Counting the levels of a sum of two powers

In the continuum in three dimensions, H = −∇² + V(r) (ħ = 1, mass ½), with V(r) = r⁴ + 0.2√r. For E = 40, 30 and 16, limit the number N(ℓ) of levels below E with angular momentum ℓ, and the total Σ(2ℓ + 1)N(ℓ).

Limits and their constants are rounded outwards to the digits shown (lower ones down, upper ones up), before being turned into whole counts. The tables' limits and the percentages come from the printed numbers.

In t = ln r, N(ℓ) counts the levels of −d²/dt² − q below −λ², where λ = ℓ + ½ and q = r²(E − V). At E = 40, q = 40r² − 0.2r^(5/2) − r⁶, which peaks at r ≈ 1.9 and vanishes at 2.51. As q ≤ 96.37 ≤ 10.5², only ℓ ≤ 9 can count (Hardy). Each nodal interval needs its own share of ∫q₊^p dt, where q₊ = max(q, 0) (Bargmann for p = 1, otherwise Glaser–Martin–Grosse–Thirring):
∫q₊ dt ≈ 83.527, times 1/2, gives N ≤ 41.77/λ
∫q₊² dt ≈ 5228.0, times 3/16, gives N ≤ 980.3/λ³
∫q₊⁴ dt ≈ 3.2770×10⁷, times 945/8192, gives N ≤ 3781000/λ⁷
∫√q₊ dt ≈ 13.841, times 2/π, gives N ≤ 8.82, as V is monotonic (Calogero–Cohn)
Solvable wells in t, with y ∝ r^b, give both limits. Morse's c + A(2y − y²) has ⌈(√A − √(λ² − c))/|b| − ½⌉ levels. A negative count means none. Interval arithmetic proves:
(a) Aimed at ℓ = 0, y = (r/1.9)³ allows q ≥ 96(2y − y²), so N ≥ ⌈2.765 − λ/3⌉.
(b) Aimed at ℓ = 6, y = (r/1.9)^(5/2) allows q ≤ 5.91 + 91(2y − y²), so N ≤ ⌈3.316 − 2√(λ² − 5.91)/5⌉ for λ² > 5.91.
(c) Aimed at ℓ = 0, y = (r/1.9)² allows q ≤ 98(2y − y²), so N ≤ ⌈4.450 − λ/2⌉.
The table has the three integral limits that depend on λ, which are to be rounded down, and the lettered ones, which are to be rounded up. Then come the range that all the limits prove, Calogero and Cohn's included, and the true N from a validated node count.
ℓ | p=1 | p=2 | p=4 | (a) | (b) | (c) | proved | N
0 | 83.6 | 7850 | 484000000 | 2.59 | none | 4.20 | 3–5 | 4
1 | 27.9 | 291 | 222000 | 2.26 | none | 3.70 | 3–4 | 4
2 | 16.8 | 62.8 | 6200 | 1.93 | 3.09 | 3.20 | 2–4 | 3
3 | 11.94 | 22.9 | 588 | 1.59 | 2.31 | 2.70 | 2–3 | 3
4 | 9.29 | 10.8 | 102 | 1.26 | 1.81 | 2.20 | 2 | 2
5 | 7.60 | 5.90 | 24.9 | 0.93 | 1.35 | 1.70 | 1–2 | 2
6 | 6.43 | 3.57 | 7.72 | 0.59 | 0.91 | 1.20 | 1 | 1
7 | 5.57 | 2.33 | 2.84 | 0.26 | 0.48 | 0.70 | 1 | 1
8 | 4.92 | 1.60 | 1.18 | −0.07 | 0.06 | 0.20 | 0–1 | 1
9 | 4.40 | 1.15 | 0.55 | −0.41 | −0.35 | −0.30 | 0 | 0
The total, 137, is bracketed by 3 + 9 + 10 + 14 + 18 + 11 + 13 + 15 = 93 and 5 + 12 + 20 + 21 + 18 + 22 + 13 + 15 + 17 = 143. For ℓ ≤ 9, Bargmann alone allows 776, and all the integrals 341. Numerically, as λ rises from ½, N drops at λ ≈ 1.85, 3.99, 6.24 and 8.60. These have Σλ ≈ 20.68 and Σλ³ ≈ 948.9, which are 50% and 97% of their Lieb–Thirring limits, 41.77 and 980.3.

At E = 30, q = 30r² − 0.2r^(5/2) − r⁶, which peaks at r ≈ 1.8 and vanishes at 2.33. As q ≤ 62.41 ≤ 8.5², only ℓ ≤ 7 can count. The integrals are about 54.104, 2193.0, 5764500 and 11.141, so N ≤ 27.06/λ, 411.2/λ³, 665000/λ⁷ and 7.10.
(a) Aimed at ℓ = 0, y = (r/1.8)³ allows q ≥ 62(2y − y²), so N ≥ ⌈2.124 − λ/3⌉.
(b) Aimed at ℓ = 5, y = (r/1.8)^(5/2) allows q ≤ 5.47 + 58(2y − y²), so N ≤ ⌈2.547 − 2√(λ² − 5.47)/5⌉ for λ² > 5.47.
(c) Aimed at ℓ = 0, y = (r/1.8)² allows q ≤ 64(2y − y²), so N ≤ ⌈3.500 − λ/2⌉.
ℓ | p=1 | p=2 | p=4 | (a) | (b) | (c) | proved | N
0 | 54.2 | 3290 | 85200000 | 1.95 | none | 3.25 | 2–4 | 3
1 | 18.1 | 122 | 39000 | 1.62 | none | 2.75 | 2–3 | 3
2 | 10.9 | 26.4 | 1090 | 1.29 | 2.20 | 2.25 | 2–3 | 2
3 | 7.74 | 9.60 | 104 | 0.95 | 1.51 | 1.75 | 1–2 | 2
4 | 6.02 | 4.52 | 17.8 | 0.62 | 1.01 | 1.25 | 1–2 | 1
5 | 4.92 | 2.48 | 4.37 | 0.29 | 0.56 | 0.75 | 1 | 1
6 | 4.17 | 1.50 | 1.36 | −0.05 | 0.13 | 0.25 | 0–1 | 1
7 | 3.61 | 0.98 | 0.50 | −0.38 | −0.30 | −0.25 | 0 | 0
The total, 69, is bracketed by 2 + 6 + 10 + 7 + 9 + 11 = 45 and 4 + 9 + 15 + 14 + 18 + 11 + 13 = 84.

At E = 16, q = 16r² − 0.2r^(5/2) − r⁶, which peaks at r ≈ 1.5 and vanishes at 1.99. As q ≤ 24.07 ≤ 5.5², only ℓ ≤ 4 can count. The integrals are about 20.883, 326.44, 127630 and 6.9240, so N ≤ 10.45/λ, 61.21/λ³, 14730/λ⁷ and 4.41.
(a) Aimed at ℓ = 0, y = (r/1.5)³ allows q ≥ 24(2y − y²), so N ≥ ⌈1.132 − λ/3⌉.
(b) Aimed at ℓ = 3, y = (r/1.5)^(5/2) allows q ≤ 1.67 + 23(2y − y²), so N ≤ ⌈1.419 − 2√(λ² − 1.67)/5⌉ for λ² > 1.67.
(c) Aimed at ℓ = 0, y = (r/1.5)² allows q ≤ 0.09 + 24(2y − y²), so N ≤ ⌈1.950 − √(λ² − 0.09)/2⌉.
ℓ | p=1 | p=2 | p=4 | (a) | (b) | (c) | proved | N
0 | 20.9 | 490 | 1890000 | 0.96 | none | 1.75 | 1–2 | 2
1 | 6.97 | 18.2 | 863 | 0.63 | 1.12 | 1.22 | 1–2 | 1
2 | 4.18 | 3.92 | 24.2 | 0.29 | 0.57 | 0.71 | 1 | 1
3 | 2.99 | 1.43 | 2.29 | −0.04 | 0.12 | 0.21 | 0–1 | 1
4 | 2.33 | 0.68 | 0.40 | −0.37 | −0.30 | −0.29 | 0 | 0
The total, 17, is bracketed by 1 + 3 + 5 = 9 and 2 + 6 + 5 + 7 = 20.